The Neumann gap of a polyomino of 15 squares

A · B C ·
D E F G ·
H I J · ·
K L M N O

With ∂ψ/∂n = 0 on the boundary of these 15 unit squares, the continuum −∇² has λ₁ = 0. Bound λ₂. Where does the comparison with a graph lose?

Bounds are rounded outwards (lower ones down, upper ones up). Widths come from the printed bounds.

Let m be the mean of ψ on a square. Over adjacent pairs, Σ(m − m′)² ≤ ∫|∇ψ|², and the variance within the squares is at most ∫|∇ψ|²/π². Adding the variances between and within them gives 1/λ₂ ≤ 1/a + 1/π², where a is the gap of the squares' graph Laplacian.

Dropping CG, DH, EI, KL and LM leaves a tree. Join every pair of squares by its path. By Cauchy–Schwarz, 15/a is at most the largest total length of the paths through one link.

link | smaller side | sizes | each side's summed distances to it | total length
FJ | ABCDEFG | 7, 8 | 10, 14 | 7×8 + 8×10 + 7×14 = 234
IJ | HIKL | 4, 11 | 4, 23 | 4×11 + 11×4 + 4×23 = 180
EF | ADE | 3, 12 | 3, 26 | 3×12 + 12×3 + 3×26 = 150
JM | MNO | 3, 12 | 3, 25 | 3×12 + 12×3 + 3×25 = 147
DE | AD | 2, 13 | 1, 38 | 2×13 + 13×1 + 2×38 = 115
MN | NO | 2, 13 | 1, 37 | 2×13 + 13×1 + 2×37 = 113
HI | HK | 2, 13 | 1, 35 | 2×13 + 13×1 + 2×35 = 109
BF | BC | 2, 13 | 1, 29 | 2×13 + 13×1 + 2×29 = 97
AD | A | 1, 14 | 0, 51 | 14 + 51 = 65
NO | O | 1, 14 | 0, 50 | 14 + 50 = 64
HK | K | 1, 14 | 0, 48 | 14 + 48 = 62
BC | C | 1, 14 | 0, 42 | 14 + 42 = 56
IL | L | 1, 14 | 0, 37 | 14 + 37 = 51
FG | G | 1, 14 | 0, 31 | 14 + 31 = 45

So a ≥ 5/78 and λ₂ ≥ 0.0636. The full Laplacian has the diagonal (1, 2, 2, 3, 3, 4, 2, 3, 4, 3, 2, 3, 3, 2, 1). With 0.244 taken off it, the pivots are 0.756, 1.76, 1.19, 1.43, 2.06, 2.43, 0.011, −2.15, 18.1, 8.78, 1.28, 1.71, 2.32, 1.32, 0.00086. Only H's is negative, so a > 0.244 and λ₂ ≥ 0.238. From above, try a bilinear ψ with these corner values:

−6 −6 −9 −9 −9  ·
−5 −5 −6 −8 −9  ·
−3 −3 −2 −4 −8  ·
−1  0  2  8 20 23
 0  1  5 12 19 23

Summed from A to O, ∫|∇ψ|² = (6 + 34 + 4 + 24 + 58 + 120 + 84 + 40 + 88 + 472 + 12 + 82 + 328 + 580 + 76)/6 = 1004/3, ∫ψ² = (1092 + 2320 + 2758 + 588 + 604 + 960 + 1932 + 130 + 64 + 256 + 6 + 184 + 1804 + 8116 + 16294)/36 = 9277/9 and ∫ψ = 3/4. Without its mean, ψ gives λ₂ ≤ 0.325. On triangles of diameter h, Crouzeix–Raviart elements with Liu's correction, and conforming linear ones, give these lower and upper bounds:

h | edges | lower | upper | width/upper | time
1 | 101 | 0.262 | 0.327 | 20% | 8 ms
1/2 | 382 | 0.280 | 0.305 | 8.2% | 20 ms
1/4 | 1484 | 0.2876 | 0.2970 | 3.2% | 30 ms
1/8 | 5848 | 0.2904 | 0.2941 | 1.3% | 0.2 s (also bounding λ₃ to λ₆)

Test each step on an accurate normalized trial state, of energy 0.2922 (uncertified). Its Σ(m − m′)² is 0.2422, which is 83% of that energy. Its means carry 97.8% of the norm, and their Rayleigh quotient on the graph is 0.248, against a ≈ 0.244. The largest jumps in m are 0.26 at MN, 0.19 at JM, 0.19 at FJ and 0.19 at NO.